H₄³⁺ as a rhombus: a lower bound from the local energy of a combination of Slater functions

An electron moves around these fixed nuclei, with positions (x, y, z) in bohr:
  1: charge 1 at (1.39, 0, 0)
  2: charge 1 at (−1.39, 0, 0)
  3: charge 1 at (0, 0.8, 0)
  4: charge 1 at (0, −0.8, 0)
E is the ground-state energy. In atomic units, without the constant repulsion between the nuclei, H = −∇²/2 + V, where V is the sum over the nuclei of −(charge)/(distance from the nucleus). Write Δ for ∇².
A variational calculation with many Gaussians gives E ≈ −2.5743 (computed). The task is to prove a lower bound without a basis set.

Terms that are alike share a coefficient, and are written as sums:
  Σ is over all the nuclei
  Σ_A is over nuclei 1 and 2
  Σ_B is over nuclei 3 and 4
  Σ_K is over the pairs (1, 3), (1, 4), (2, 3) and (2, 4), 1.6 apart
  Σ_L is over the pair (3, 4), 1.6 apart
  Σ_T is over the triples (1, 3, 4) and (2, 3, 4)
Inside a sum, a, b and d are the electron's distances from the first, second and third nucleus. So |∇a| = 1 and Δa = 2/a, and c = ∇a·∇b is the cosine of the angle between the directions to the two nuclei. Also r² = x² + y² + z².

For a positive function P, which may have cusps but no kink across a surface, the local energy of φ = P is
  W = Hφ/φ = V − ΔP/(2P).
For any state ψ, integration by parts gives ⟨ψ|H − W|ψ⟩ = ∫|∇ψ − ψ∇φ/φ|²/2 ≥ 0, so E ≥ inf W (Barta's inequality). If P is a linear combination of fixed functions, W ≥ a given bound is one linear constraint on the coefficients for each point, so the best bound comes from linear programs, and needs no integrals. Only a few constraints are active. Adding a multiple of f to P changes W at the rate ((V − W)f − Δf/2)/P. The sum of these rates, weighted by the active constraints' Lagrange multipliers, is the rate at which the best bound starts to change, so it gives the coefficient's sign. The exception is an f that outgrows P far away, as a negative coefficient would then make P negative. Limits are for ε → 0⁺. Where W diverges, the constraint is that its leading coefficient is not negative, and the rates are those of that coefficient. The rates use the printed coefficients. Multipliers and optimized values are only computed. The multipliers add up to 1, apart from those where W diverges, and negligible ones are left out. “Proved” means that P > 0 and W ≥ the bound were verified for all configurations by interval arithmetic on boxes, with 1/r as a coordinate far away, and with each pole bounded through its coefficient. Proved bounds are rounded down, and the gaps and their percentages come from the bounds and E as printed.

Far away, W tends to −k²/2 if P falls off as exp(−kr), so the bound can only approach E if k ≤ √(−2E) ≈ 2.27. Start with equal orbitals on all the nuclei, P = Σ(exp(−2.1a)). At a nucleus, W has a pole with coefficient 2.1/P minus the charge. For one nucleus of each kind:
  nucleus 1: P ≈ 1.072, coefficient 0.959
  nucleus 3: P ≈ 1.104, coefficient 0.902
No pole is negative, and E ≥ −3.79 is proved, which leaves a gap of 1.2 to the computed E. W is lowest at (0.3, 0, 0), 0.85 from nuclei 3 and 4, which is constraint (1).

Each new term comes from a scan of simple ones, with exponents and constants sized from the variational calculation. Every candidate in turn is added, with all the coefficients roughly optimized, and is set aside if that fails or makes them very large. One of the rest is picked by how close its bound comes to the computed E, with a penalty for a long formula. The other candidates shown are sampled afterwards, favouring those that gain, but leaving out any that beat it or nearly tie. Pairs of the candidates shown are tried too, though some may be skipped. A pair is kept only if it looks clearly better than those tried that include the term picked and have no tiny coefficient. The search also tries dropping a term that it added earlier. These tries are reported only when they are adopted.

Round 1. About 70 candidates are tried for a term βf, including these:
  f = y² exp(−3√(3 + r²)), Δf = (2 + 9r²y²/(3 + r²) + 3r²y²/((3 + r²)√(3 + r²)) − 21y²/√(3 + r²)) exp(−3√(3 + r²)).
  f = Σ_L((a + b) exp(−1.05a − 1.05b)), Δf = Σ_L((2/a − 2.1(a + b)/a + 2/b − 2.1(a + b)/b − 4.2(1 + c) + 2.205(1 + c)(a + b)) exp(−1.05a − 1.05b)). It outgrows P far away, so β ≥ 0.
  f = Σ_T((a + b + d) exp(−0.7a − 0.7b − 0.7d)). It outgrows P far away, so β ≥ 0.
  f = Σ_T(exp(−0.7a − 0.7b − 0.7d)).
  f = Σ_K(exp(−2.1a − 1.05b)), Δf = Σ_K((−4.2/a − 2.1/b + 1.1025(5 + 4c)) exp(−2.1a − 1.05b)).
  f = y² exp(−3√(1 + r²)), Δf = (2 + 9r²y²/(1 + r²) + 3r²y²/((1 + r²)√(1 + r²)) − 21y²/√(1 + r²)) exp(−3√(1 + r²)).
With all the coefficients optimized again:
  f | rate at (1) | best β | bound
  y² exp(−3√(3 + r²)) | −0.011 | −22 | −3.55
  Σ_L((a + b) exp(−1.05a − 1.05b)) | 0.65 | 3.7 | −3.15
  Σ_T((a + b + d) exp(−0.7a − 0.7b − 0.7d)) | 1.6 | 1.7 | −3.07
  Σ_T(exp(−0.7a − 0.7b − 0.7d)) | 0.93 | 6.0 | −2.82
  Σ_K(exp(−2.1a − 1.05b)) | 0.14 | 0.17 | −3.77
  y² exp(−3√(1 + r²)) | −0.094 | −4.6 | −3.47
Keep Σ_T(exp(−0.7a − 0.7b − 0.7d)), so that P = Σ(exp(−2.1a)) + β Σ_T(exp(−0.7a − 0.7b − 0.7d)).
With β = 6, E ≥ −2.83 is proved, which leaves a gap of 0.26.
At the optimum, the active constraint is:
  (1) (0.8, 1.4, 0), 1.0 from nucleus 3: multiplier 1

Round 2. About 70 candidates are tried for a term γf, including these:
  f = Σ_T((a + b + d) exp(−0.7a − 0.7b − 0.7d)). It outgrows P far away, so γ ≥ 0.
  f = Σ_K((b − a) exp(−2.1b)), Δf = Σ_K((−2/a + 2/b − 4.2(b − a)/b + 4.2(c − 1) + 4.41(b − a)) exp(−2.1b)).
  f = y² exp(−2.1√(3 + r²))/(3 + r²), Δf = (2/(3 + r²) − 14.7y²/((3 + r²)√(3 + r²)) − 14y²/(3 + r²)² + 4.41r²y²/(3 + r²)² + 10.5r²y²/((3 + r²)²√(3 + r²)) + 8r²y²/(3 + r²)³) exp(−2.1√(3 + r²)).
  f = Σ_L((a + b) exp(−1.05a − 1.05b)). It outgrows P far away, so γ ≥ 0.
  f = y² exp(−2.1√(1 + r²))/(1 + r²), Δf = (2/(1 + r²) − 14.7y²/((1 + r²)√(1 + r²)) − 14y²/(1 + r²)² + 4.41r²y²/(1 + r²)² + 10.5r²y²/((1 + r²)²√(1 + r²)) + 8r²y²/(1 + r²)³) exp(−2.1√(1 + r²)).
  f = exp(−2.1√(3 + r²)), Δf = (4.41r²/(3 + r²) + 2.1r²/((3 + r²)√(3 + r²)) − 6.3/√(3 + r²)) exp(−2.1√(3 + r²)).
  f = Σ_K(exp(−0.42a − 1.68b)), Δf = Σ_K((−0.84/a − 3.36/b + 0.1764(17 + 8c)) exp(−0.42a − 1.68b)).
With all the coefficients optimized again:
  f | rate at (1) | best γ | bound
  Σ_T((a + b + d) exp(−0.7a − 0.7b − 0.7d)) | 0.30 | 0.91 | −2.689
  Σ_K((b − a) exp(−2.1b)) | 0.040 | 0.13 | −2.816
  y² exp(−2.1√(3 + r²))/(3 + r²) | 0.0094 | 10 | −2.770
  Σ_L((a + b) exp(−1.05a − 1.05b)) | 0.12 | 1.8 | −2.711
  y² exp(−2.1√(1 + r²))/(1 + r²) | 0.027 | 2.6 | −2.776
  exp(−2.1√(3 + r²)) | 0.0067 | 24 | −2.730
  Σ_K(exp(−0.42a − 1.68b)) | 0.11 | 1.3 | −2.773
Keep Σ_T((a + b + d) exp(−0.7a − 0.7b − 0.7d)), so that P = Σ(exp(−2.1a)) + β Σ_T(exp(−0.7a − 0.7b − 0.7d)) + γ Σ_T((a + b + d) exp(−0.7a − 0.7b − 0.7d)).
With γ = 0.9 and β = 4, E ≥ −2.692 is proved, which leaves a gap of 0.12.
At the optimum, the active constraint is:
  (1) (0.55, 0.86, 0), 0.55 from nucleus 3: multiplier 1

Round 3. So far k = 2.1. Try other values in P = Σ(exp(−ka)) + β Σ_T(exp(−ka/3 − kb/3 − kd/3)) + γ Σ_T((a + b + d) exp(−ka/3 − kb/3 − kd/3)), with k/3 rounded up to two digits, optimizing the coefficients for each:
  k = 1.6: −2.864
  k = 1.8: −2.702
  k = 1.9: −2.692
  k = 2.1: −2.689
  k = 2.2: −2.680
Keep k = 2.2, so that P = Σ(exp(−2.2a)) + β Σ_T(exp(−0.74a − 0.74b − 0.74d)) + γ Σ_T((a + b + d) exp(−0.74a − 0.74b − 0.74d)).
With γ = 1.6 and β = 4, E ≥ −2.683 is proved, which leaves a gap of 0.11.
At the optimum, the active constraints are:
  (1) (0.54, 0.89, 0), 0.55 from nucleus 3: multiplier 0.93
  (2) (0.8, 0, 0), 0.59 from nucleus 1: multiplier 0.07

Round 4. About 70 candidates are tried for a term δf, including these:
  f = Σ_B(exp(−2.2a)/(1 + a)), Δf = Σ_B((−4.4/(a(1 + a)) + 4.84/(1 + a) − 2/(a(1 + a)²) + 4.4/(1 + a)² + 2/(1 + a)³) exp(−2.2a)).
  f = Σ_K((a − b)² exp(−1.1a − 1.1b)), Δf = Σ_K((4(a − b)/a − 2.2(a − b)²/a − 4(a − b)/b − 2.2(a − b)²/b + 4(1 − c) + 2.42(1 + c)(a − b)²) exp(−1.1a − 1.1b)).
  f = Σ_A(a exp(−2.2a)), Δf = Σ_A((2/a − 8.8 + 4.84a) exp(−2.2a)). It outgrows P far away, so δ ≥ 0.
  f = y² exp(−2.2√(1 + r²))/(1 + r²), Δf = (2/(1 + r²) − 15.4y²/((1 + r²)√(1 + r²)) − 14y²/(1 + r²)² + 4.84r²y²/(1 + r²)² + 11r²y²/((1 + r²)²√(1 + r²)) + 8r²y²/(1 + r²)³) exp(−2.2√(1 + r²)).
  f = Σ_B(a exp(−2.2a)), Δf = Σ_B((2/a − 8.8 + 4.84a) exp(−2.2a)). It outgrows P far away, so δ ≥ 0.
  f = Σ_L(exp(−1.1a − 1.1b)), Δf = Σ_L((−2.2/a − 2.2/b + 2.42(1 + c)) exp(−1.1a − 1.1b)).
  f = y² exp(−2.2√(3 + r²))/(3 + r²), Δf = (2/(3 + r²) − 15.4y²/((3 + r²)√(3 + r²)) − 14y²/(3 + r²)² + 4.84r²y²/(3 + r²)² + 11r²y²/((3 + r²)²√(3 + r²)) + 8r²y²/(3 + r²)³) exp(−2.2√(3 + r²)).
With all the coefficients optimized again:
  f | rates at (1), (2) | weighted sum | best δ | bound
  Σ_B(exp(−2.2a)/(1 + a)) | −0.021, −0.11 | −0.027 | −0.24 | −2.675
  Σ_K((a − b)² exp(−1.1a − 1.1b)) | −0.064, −0.39 | −0.087 | −0.14 | −2.669
  Σ_A(a exp(−2.2a)) | −0.048, 0.060 | −0.040 | no gain (meaning under about 1% of what is left to gain)
  y² exp(−2.2√(1 + r²))/(1 + r²) | 0.023, −0.019 | 0.020 | 3.7 | −2.658
  Σ_B(a exp(−2.2a)) | 0.11, −0.056 | 0.098 | 0.36 | −2.653
  Σ_L(exp(−1.1a − 1.1b)) | −0.0065, −0.023 | −0.0077 | −0.72 | −2.677
  y² exp(−2.2√(3 + r²))/(3 + r²) | 0.0025, −0.0022 | 0.0022 | 23 | −2.642
Keep y² exp(−2.2√(3 + r²))/(3 + r²), so that P = Σ(exp(−2.2a)) + β Σ_T(exp(−0.74a − 0.74b − 0.74d)) + γ Σ_T((a + b + d) exp(−0.74a − 0.74b − 0.74d)) + δy² exp(−2.2√(3 + r²))/(3 + r²).
With δ = 24, γ = 1.3 and β = 5.4, E ≥ −2.643 is proved, which leaves a gap of 0.069.
At the optimum, the active constraints are:
  (1) (1, 0, 0.5), 0.63 from nucleus 1: multiplier 0.44
  (2) (0.34, 1.1, 0), 0.45 from nucleus 3: multiplier 0.32
  (3) (1.04, 0.56, 0), 0.66 from nucleus 1: multiplier 0.24

Round 5. About 70 candidates are tried for a term ηf, including these:
  f = Σ_A(a exp(−6a)), Δf = Σ_A((2/a − 24 + 36a) exp(−6a)).
  f = Σ_B(exp(−2.2a)), Δf = Σ_B((4.84 − 4.4/a) exp(−2.2a)).
  f = Σ_L(ab exp(−1.5a − 1.5b)), Δf = Σ_L((2a/b + 2b/a − 6a − 6b + 2c + 4.5ab − 3ac − 3bc + 4.5abc) exp(−1.5a − 1.5b)).
  f = Σ_A(exp(−2.2a)), Δf = Σ_A((4.84 − 4.4/a) exp(−2.2a)).
  f = Σ_L(ab exp(−3a − 3b)), Δf = Σ_L((2a/b + 2b/a − 6a(2 + c) − 6b(2 + c) + 2c + 18ab(1 + c)) exp(−3a − 3b)).
  f = Σ_K((a² − b²) exp(−3a)), Δf = Σ_K((−18a + 6b²/a + 9a² − 9b² + 12bc) exp(−3a)).
With all the coefficients optimized again:
  f | rates at (1), (2), (3) | weighted sum | best η | bound
  Σ_A(a exp(−6a)) | −0.024, −0.0014, −0.026 | −0.017 | −0.61 | −2.632
  Σ_B(exp(−2.2a)) | −0.11, 0.27, −0.11 | 0.012 | no gain
  Σ_L(ab exp(−1.5a − 1.5b)) | 0.0014, 0.0017, 0.0017 | 0.0016 | no gain
  Σ_A(exp(−2.2a)) | 0.036, −0.071, 0.013 | −0.0038 | no gain
  Σ_L(ab exp(−3a − 3b)) | −0.0013, −0.00026, −0.0012 | −0.00094 | −8.0 | −2.634
  Σ_K((a² − b²) exp(−3a)) | 1.3, 0.055, 1.1 | 0.85 | 0.033 | −2.621
Keep Σ_K((a² − b²) exp(−3a)), so that P = Σ(exp(−2.2a)) + β Σ_T(exp(−0.74a − 0.74b − 0.74d)) + γ Σ_T((a + b + d) exp(−0.74a − 0.74b − 0.74d)) + δy² exp(−2.2√(3 + r²))/(3 + r²) + η Σ_K((a² − b²) exp(−3a)).
With η = 0.033, δ = 26, γ = 1.4 and β = 4.8, E ≥ −2.622 is proved, which leaves a gap of 0.048.
At the optimum, the active constraints are:
  (1) (0.44, 0.92, 0), 0.46 from nucleus 3: multiplier 0.54
  (2) (0, 0, 0.7), 1.1 from nuclei 3 and 4: multiplier 0.24
  (3) (0.7, 0, 0.4), 0.80 from nucleus 1: multiplier 0.17
  (4) (2, 0, 0), 0.61 from nucleus 1: multiplier 0.05

Round 6. About 60 candidates are tried for a term ζf, including these:
  f = Σ_A(exp(−3a)), Δf = Σ_A((9 − 6/a) exp(−3a)).
  f = Σ_B(exp(−6a)), Δf = Σ_B((36 − 12/a) exp(−6a)).
  f = Σ_K((a² − b²) exp(−6a)), Δf = Σ_K((−36a + 12b²/a + 36a² − 36b² + 24bc) exp(−6a)).
  f = Σ_K(exp(−1.1a − 2.2b)), Δf = Σ_K((−2.2/a − 4.4/b + 1.21(5 + 4c)) exp(−1.1a − 2.2b)).
  f = Σ_B(exp(−2.2a)).
With all the coefficients optimized again:
  f | rates at (1), (2), (3), (4) | weighted sum | best ζ | bound
  Σ_A(exp(−3a)) | −0.046, −0.037, −0.090, 0.047 | −0.047 | −0.20 | −2.614
  Σ_B(exp(−6a)) | −0.24, −0.028, −0.017, −0.00013 | −0.14 | −0.070 | −2.612
  Σ_K((a² − b²) exp(−6a)) | 0.0045, −0.00092, 0.21, 1.7 | 0.12 | 0.010 | −2.620
  Σ_K(exp(−1.1a − 2.2b)) | 0.079, −0.067, −0.017, −0.044 | 0.021 | 0.082 | −2.620
  Σ_B(exp(−2.2a)) | 0.19, −0.11, −0.13, −0.048 | 0.052 | 0.075 | −2.619
Keep Σ_B(exp(−6a)), so that P = Σ(exp(−2.2a)) + β Σ_T(exp(−0.74a − 0.74b − 0.74d)) + γ Σ_T((a + b + d) exp(−0.74a − 0.74b − 0.74d)) + δy² exp(−2.2√(3 + r²))/(3 + r²) + η Σ_K((a² − b²) exp(−3a)) + ζ Σ_B(exp(−6a)).
With ζ = −0.07, η = 0.031, δ = 22.6, γ = 1.35 and β = 4.89, E ≥ −2.613 is proved, which leaves a gap of 0.039.
At the optimum, the active constraints are:
  (1) (0.49, 0.95, 0), 0.51 from nucleus 3: multiplier 0.41
  (2) (0.8, 0, 0.5), 0.77 from nucleus 1: multiplier 0.39
  (3) (2, 0, 0), 0.61 from nucleus 1: multiplier 0.11
  (4) (0.9, 0.6, 0), 0.77 from nucleus 1: multiplier 0.07
  (5) (0, 0, 0.8), 1.1 from nuclei 3 and 4: multiplier 0.02
  (6) (ε, 0.8, 0), on nucleus 3: the coefficient of 1/ε in W, multiplier 0.057

Round 7. About 60 candidates are tried for a term κf, including these:
  f = Σ_A(a² exp(−6a)), Δf = Σ_A((6 − 36a + 36a²) exp(−6a)).
  f = y² exp(−3√(1 + r²)).
  f = z² exp(−2.2√(3 + r²))/(3 + r²), Δf = (2/(3 + r²) − 15.4z²/((3 + r²)√(3 + r²)) − 14z²/(3 + r²)² + 4.84r²z²/(3 + r²)² + 11r²z²/((3 + r²)²√(3 + r²)) + 8r²z²/(3 + r²)³) exp(−2.2√(3 + r²)).
  f = Σ_A(exp(−3a)).
  f = Σ_L(ab exp(−1.1a − 1.1b)), Δf = Σ_L((2a/b + 2b/a − 2.2a(2 + c) − 2.2b(2 + c) + 2c + 2.42ab(1 + c)) exp(−1.1a − 1.1b)). It outgrows P far away, so κ ≥ 0.
  f = Σ_K((b² − a²) exp(−6b)), Δf = Σ_K((12a²/b − 36b − 36a² + 24ac + 36b²) exp(−6b)).
  f = Σ_K((a + b) exp(−1.1a − 1.1b)), Δf = Σ_K((2/a − 2.2(a + b)/a + 2/b − 2.2(a + b)/b − 4.4(1 + c) + 2.42(1 + c)(a + b)) exp(−1.1a − 1.1b)). It outgrows P far away, so κ ≥ 0.
With all the coefficients optimized again:
  f | rates at (1), (2), (3), (4), (5), (6) | weighted sum | best κ | bound
  Σ_A(a² exp(−6a)) | −0.0032, −0.0019, 0.052, −0.0022, −0.0021, −0.00012 | 0.0035 | no gain
  y² exp(−3√(1 + r²)) | 0.0145, −0.0108, −0.00207, 0.00177, −0.0155, −0.00490 | 0.0010 | 1.6 | −2.611
  z² exp(−2.2√(3 + r²))/(3 + r²) | −0.0018, −0.00026, −0.00072, −0.0019, 0.0055, 0 | −0.00094 | −1.4 | −2.611
  Σ_A(exp(−3a)) | −0.048, −0.093, 0.044, −0.098, −0.036, −0.0058 | −0.059 | −0.18 | −2.606
  Σ_L(ab exp(−1.1a − 1.1b)) | −0.032, 0.019, −0.0099, 0.011, 0.055, −0.098 | −0.011 | no gain
  Σ_K((b² − a²) exp(−6b)) | 1.1, 0.039, 0.00039, 0.16, 0.077, −9.2 | −0.045 | −0.034 | −2.611
  Σ_K((a + b) exp(−1.1a − 1.1b)) | −0.056, 0.056, 0.18, 0.022, 0.061, −0.17 | 0.012 | no gain
Keep Σ_A(exp(−3a)), so that P = Σ(exp(−2.2a)) + β Σ_T(exp(−0.74a − 0.74b − 0.74d)) + γ Σ_T((a + b + d) exp(−0.74a − 0.74b − 0.74d)) + δy² exp(−2.2√(3 + r²))/(3 + r²) + η Σ_K((a² − b²) exp(−3a)) + ζ Σ_B(exp(−6a)) + κ Σ_A(exp(−3a)).
With κ = −0.18, ζ = −0.07, η = 0.024, δ = 21, γ = 1.32 and β = 4.8, E ≥ −2.607 is proved, which leaves a gap of 0.033.

In all, P = Σ(exp(−2.2a)) + 4.8 Σ_T(exp(−0.74a − 0.74b − 0.74d)) + 1.32 Σ_T((a + b + d) exp(−0.74a − 0.74b − 0.74d)) + 21y² exp(−2.2√(3 + r²))/(3 + r²) + 0.024 Σ_K((a² − b²) exp(−3a)) − 0.07 Σ_B(exp(−6a)) − 0.18 Σ_A(exp(−3a))
gives E ≥ −2.607. The gap is 1.3% of the binding energy, −E.